12 repelling beads joined by 11 springs into a tree

Classical beads a to l move in three dimensions. Each of the springs ab, bc, cd, ck, cl, de, ef, eg, eh, ei, ej has the energy r²/2, and each of the 66 pairs of beads adds 1/r, r being their distance. Springs can cross. Enclose the lowest energy E₀.

Bounds are rounded outwards (lower ones down, upper ones up), the best c down, and energies in other dimensions up. Unless stated otherwise, gaps come from the printed bounds.

For any w > 0, 1/r ≥ m(w) − wr²/2 with m = (3/2)w^(1/3), and equality at w = 1/r³. Giving each pair a weight w leaves Σ m(w) plus a quadratic form in the positions, with the matrix Ω = L − L(w), where L is the springs' graph Laplacian and L(w) that of the weights. So Ω ⪰ 0 proves E₀ ≥ Σ m(w).

Equal weights. The degrees are 1, 2, 4, 2, 6, 1, 1, 1, 1, 1, 1, 1, and det(λ − L) = λ(λ − 1)⁵(λ⁶ − 17λ⁵ + 102λ⁴ − 264λ³ + 295λ² − 119λ + 12). Its lowest nonzero root, 0.1489, must cover the eigenvalue 12w of L(w), so w = 0.0124 (rounded down) and E₀ ≥ 22.91.

Paths. There are 11, 23, 11, 16, 5 pairs at graph distances D = 1, 2, 3, 4, 5. Try w = c/D³. By Cauchy–Schwarz a pair's r² is at most D times the sum of r² along a shortest path, so it loads each spring there by c/D², shared equally among such paths. The loads, divided by c, are
de: 1 + 6/4 + 8/9 + 16/16 + 5/25 = 4.5889
cd: 1 + 4/4 + 9/9 + 16/16 + 5/25 = 4.2
bc: 1 + 4/4 + 4/9 + 6/16 + 5/25 = 3.0194
ef eg eh ei ej: 1 + 5/4 + 1/9 + 3/16 + 1/25 = 2.5886
ck cl: 1 + 3/4 + 2/9 + 5/16 = 2.2847
ab: 1 + 1/4 + 3/9 + 1/16 + 5/25 = 1.8458
Loads up to 1 keep Ω ⪰ 0, so c ≈ 0.2179. The unrounded c gives m ≈ 0.9027, 0.4513, 0.3009, 0.2257, 0.1805 and E₀ ≥ 28.13. Testing Ω directly allows c = 0.3097, for 31.62.

Free weights. E is convex in the Gram matrix of the beads, so its minimum in 11 dimensions is easy to find, and its unrounded distances give the best w, here rounded down.
pairs | D | r | w | m | r in 3D
ab | 1 | 1.197 | 0.582 | 1.2524 | 1.20
bc | 1 | 1.542 | 0.272 | 0.9719 | 1.54
cd | 1 | 1.820 | 0.165 | 0.8227 | 1.83
ck cl | 1 | 1.276 | 0.481 | 1.1753 | 1.27
de | 1 | 1.950 | 0.134 | 0.7676 | 1.97
ef eg eh ei ej | 1 | 1.398 | 0.366 | 1.0730 | 1.38–1.46
ac | 2 | 2.738 | 0.0487 | 0.5478 | 2.74
bd | 2 | 3.123 | 0.0328 | 0.4802 | 3.14
bk bl | 2 | 2.088 | 0.109 | 0.7165 | 2.08
ce | 2 | 3.770 | 0.0186 | 0.3974 | 3.80
df dg dh di dj | 2 | 2.747 | 0.0482 | 0.5459 | 2.56–3.44
dk dl | 2 | 2.582 | 0.058 | 0.5806 | 2.59
fg fh fi fj gh gi gj hi hj ij | 2 | 2.088 | 0.109 | 0.7165 | 1.87–2.74
kl | 2 | 1.960 | 0.132 | 0.7637 | 1.96
ad | 3 | 4.269 | 0.0128 | 0.3509 | 4.29
ak al | 3 | 3.101 | 0.0335 | 0.4835 | 3.09
be | 3 | 5.008 | 0.00796 | 0.2995 | 5.05
cf cg ch ci cj | 3 | 4.430 | 0.0115 | 0.3386 | 4.23–5.27
ek el | 3 | 4.402 | 0.0117 | 0.3405 | 4.44
ae | 4 | 6.099 | 0.0044 | 0.2458 | 6.14
bf bg bh bi bj | 4 | 5.615 | 0.00564 | 0.2670 | 5.15–6.49
fk fl gk gl hk hl ik il jk jl | 4 | 5.021 | 0.0079 | 0.2987 | 4.54–5.86
af ag ah ai aj | 5 | 6.671 | 0.00336 | 0.2247 | 6.09–7.55
Ω has the diagonal 0.268, 0.859, 2.476, 1.298, 3.982, 0.114, 0.114, 0.114, 0.114, 0.114, 0.135, 0.135, and exact elimination finds only the positive pivots 0.268, 0.208, 0.421, 0.212, 1.20, 0.004, 0.003, 0.003, 0.002, 0.0006, 0.002. So E₀ ≥ 35.89. Weights of 14 digits (0.01 s) give 35.92, and with the best of 150 descents in 3D,
35.92 ≤ E₀ ≤ 36.20.

Relative to the upper bound, the gap is 37% with equal weights, 22% with paths, 13% with the best c and 0.77% with free weights. The relaxed optimum spans 7 dimensions (numerically), with Σx² = 71.0, 4.30, 2.18, 2.18, 2.18, 2.18, 1.92 along its principal axes. The trial has Σx² = 73.2, 7.99, 5.67. Of the gap, from unrounded values, 0.1% is the quadratic form Ω, and the tangents lose 99.9%, led by the rows of fg (63.7%), df (15.0%) and fk (9.4%). The best energies found in 1D (42.55) and in 2D (37.05) obey the same bound.